An electron in a layer with an electric field and Neumann walls: Temple and Lehmann bounds

In effective atomic units, H = −½ d²/dz² + ½z acts in the 1D continuum region 0 < z < 4, with ∂ψ/∂z = 0 at z = 0 and ∂ψ/∂z = 0 at z = 4. The electric force is 0.5, towards the left wall. Enclose E, the lowest level.

Bounds, including intermediate ones, are rounded outwards (lower ones down, upper ones up). Gaps and percentages come from the printed numbers.

If E < ρ ≤ E₂, the second level, then (H − E)(H − ρ) ≥ 0. That gives Temple's E ≥ ⟨H⟩ − variance/(ρ − ⟨H⟩) whenever ⟨H⟩ < ρ. Since ½z ≥ 0, and the second level without it is at least 0.3084, E₂ ≥ 0.3084. For a higher floor, a polynomial with one node whose local energy Hψ/ψ is proved to exceed 1.56 shows that E₂ does too. Rounding down, take ρ = 1.5.

Put z = 4x and write ψ = f(x). On 0 < x < 1,
  Hf = [−f″ + 64x f]/32.
The measure is dx, and f needs f′(0) = 0 and f′(1) = 0. The first three basis functions are
  f₁ = 1,  Hf₁ = 2x
  f₂ = 3x² − 2x³,  Hf₂ = −3/16 + (3/8)x + 6x³ − 4x⁴
  f₃ = 4x³ − 3x⁴,  Hf₃ = −(3/4)x + (9/8)x² + 8x⁴ − 6x⁵
i, j | ⟨fᵢ, fⱼ⟩ | ⟨fᵢ, Hfⱼ⟩ | ⟨Hfᵢ, Hfⱼ⟩
1, 1 | 1 | 1 | 4/3
1, 2 | 1/2 | 7/10 | 271/240
2, 2 | 13/35 | 341/560 | 86273/80640
1, 3 | 2/5 | 3/5 | 341/336
2, 3 | 9/28 | 923/1680 | 80993/80640
3, 3 | 2/7 | 107/210 | 107801/110880

Alone, f₁ has ⟨H⟩ = 1 ≈ 1.000 and variance 0.3333. Subtracting 0.3333/0.5 ≈ 0.667 gives E ≥ 0.333.
The 2×2 secular equation 340ε² − 785ε + 333 = 0 has roots 0.56006 and 1.7488 (rounded up), so E ≤ 0.56006. Lehmann's vector, which maximizes the Temple bound, is near
  f = 3f₁ − 2f₂ = 3 − 6x² + 4x³,
  Hf = 3/8 + (21/4)x − 12x³ + 8x⁴,
with ⟨H⟩ = 425/628 ≈ 0.6768 and variance 0.15048. Subtracting 0.15048/0.8232 ≈ 0.183 gives E ≥ 0.493.
The 3×3 secular equation 7344ε³ − 33480ε² + 43795ε − 14635 = 0 has roots 0.51219, 1.5727 and 2.4740 (rounded up), so E ≤ 0.51219. Lehmann's vector is near
  f = 7f₁ − 12f₂ + 6f₃ = 7 − 36x² + 48x³ − 18x⁴,
  Hf = 9/4 + 5x + (27/4)x² − 72x³ + 96x⁴ − 36x⁵,
with ⟨H⟩ = 305/563 ≈ 0.5417 and variance 0.03676. Subtracting 0.03676/0.9583 ≈ 0.0384 gives E ≥ 0.5033.

More polynomials close the gap, which is given relative to Δ = E₂ − E ≈ 1.05:
functions | Ritz upper | Temple with Ritz's vector | Lehmann lower | gap/Δ | seconds
1 | 1.01 | 0.33 | 0.33 | 0.65 | <0.001
2 | 0.561 | 0.475 | 0.499 | 0.059 | 0.003
3 | 0.5122 | 0.5015 | 0.5043 | 0.0075 | 0.003
4 | 0.50913 | 0.50881 | 0.50886 | 2.6e-4 | 0.005
6 | 0.509097 | 0.509064 | 0.509069 | 2.7e-5 | 0.007
8 | 0.509094912 | 0.509094819 | 0.509094841 | 6.8e-8 | 0.01

The lower bound that each floor gives, with three functions:
floor | ρ | Lehmann
potential's minimum | 0.3084 | no bound
local energy | 1.56 | 0.50771
At ρ = 1.5, raising the lower bound from 0.5043 to 0.509094841 closes 61% of the 3-function gap.

The lowest level of H + gz is concave in g, with slope ⟨z⟩. Local-energy bounds put it above 0.515887 at g = 0.01, above 0.502255 at g = −0.01 and below 0.509095 at g = 0. The two chords give 0.6792 ≤ ⟨z⟩ ≤ 0.6840.